Quenched free energy of a disordered Blume–Capel chain

An infinite chain has spins σ = 0, ±1. A step adds a spin, with weight x^(1 + σσ′) for its bond, times u if it is ±1 or v if it is 0. Steps are independently of type A with (u, v) = (3, 4) or B with (u, v) = (6, 3), equally likely, and x = 2 throughout. Bound γ = lim ⟨ln Z⟩/N = −βf per step.

Bounds are rounded outwards (lower ones down, upper ones up), as are the least and greatest ratios below. Gaps come from the printed numbers.

The state is the last spin, ±1 or 0. From the old state (row) to the new (column), the transfer matrices are A = [15 8; 12 8] and B = [30 6; 24 6].

By Jensen, averaging Z itself bounds γ from above: (1/2)A + (1/2)B = [45 14; 36 14]/2 has the characteristic polynomial 2λ² − 59λ + 63 and top eigenvalue (59 + √2977)/4 ≈ 28.3905, so γ ≤ 3.3461. Multiplying each type's matrix by some c > 0 only adds ⟨ln c⟩ to γ, but can improve this annealed bound (Morita). Annealing shifts the types' frequencies to 0.385 and 0.615, and c = (5, 3) counters that. It gives [165 58; 132 58]/2, with eigenvalue (223 + √42073)/4 ≈ 107.0293, and subtracting (1/2) ln 5 + (1/2) ln 3 leaves γ ≤ 3.3191. Such weights on runs of 2, 3 and 4 steps give 3.3188442, 3.3188442 and 3.3188442. From below, ln Z is convex in the entries' logarithms, so each entry may be replaced by its geometric mean: [21.2132 6.92820; 16.9706 6.92820] has eigenvalue 27.0550, and γ ≥ 3.2978.

End the product of matrices with the column e = (4, 3), which doesn't change γ. A step M after the k steps W multiplies Z by a weighted mean of the ratios of WMe's components to We's, whatever came earlier. So the mean logarithms of the least and greatest ratio bound γ.
k = 0: Ae = (84, 72): 21 to 24; Be = (138, 114): 69/2 to 38. So (1/2) ln 21 + (1/2) ln(69/2) ≤ γ ≤ (1/2) ln 24 + (1/2) ln 38, or 3.292 ≤ γ ≤ 3.408.
k = 1: AAe = (1836, 1584): 153/7 to 22; ABe = (2982, 2568): 71/2 to 107/3; BAe = (2952, 2448): 492/23 to 408/19; BBe = (4824, 3996): 804/23 to 666/19. So (1/4) ln(153/7) + (1/4) ln(71/2) + (1/4) ln(492/23) + (1/4) ln(804/23) ≤ γ ≤ (1/4) ln 22 + (1/4) ln(107/3) + (1/4) ln(408/19) + (1/4) ln(666/19), or 3.3177 ≤ γ ≤ 3.3223.
k = 2: AAAe = (40212, 34704): 1117/51 to 241/11; AABe = (65274, 56328): 35.552 to 2347/66; ABAe = (63864, 55008): 21.416 to 21.421; ABBe = (104328, 89856): 2484/71 to 34.991; BAAe = (64584, 53568): 897/41 to 372/17; BABe = (104868, 86976): 2913/82 to 604/17; BBAe = (103248, 85536): 1434/67 to 792/37; BBBe = (168696, 139752): 2343/67 to 1294/37. The unrounded ratios give 3.31880 ≤ γ ≤ 3.31898.
k = 3: AAAAe = (880812, 760176): 21.904 to 21.905; AAABe = (1429734, 1233912): 35.554 to 35.556; AABAe = (1398024, 1206432): 21.417 to 21.418; AABBe = (2283768, 1970784): 34.987 to 34.988; ABAAe = (1397304, 1203552): 21.879 to 21.880; ABABe = (2268828, 1954224): 35.525 to 35.527; ABBAe = (2233008, 1923264): 21.403 to 1113/52; ABBBe = (3648456, 3142368): 2413/69 to 34.972; BAAAe = (1414584, 1173312): 21.903 to 679/31; BAABe = (2296188, 1904544): 35.553 to 35.554; BABAe = (2245968, 1862784): 21.417 to 21.418; BABBe = (3668976, 3043008): 34.986 to 34.987; BBAAe = (2258928, 1871424): 21.878 to 722/33; BBABe = (3667896, 3038688): 35.525 to 3517/99; BBBAe = (3610656, 2991168): 21.403 to 21.404; BBBBe = (5899392, 4887216): 34.970 to 34.971. The unrounded ratios give 3.3188425 ≤ γ ≤ 3.3188496.

Gaps are relative to the plain annealed bound's excess over the last row's midpoint, 0.0273.
k | sequences | γ ≥ | γ ≤ | gap | time
3 | 16 | 3.3188425 | 3.3188496 | 0.026% | <0.01 s
4 | 32 | 3.31884412 | 3.31884441 | 0.0011% | <0.01 s
5 | 64 | 3.318844188 | 3.318844200 | 4.4×10⁻⁵% | <0.01 s

The periodic chain AB = [642 138; 552 120] grows at 3.3172 per step, below γ. Long pure stretches, with eigenvalues (23 + √433)/2 and 18 + 12√2, give 3.3206, above γ.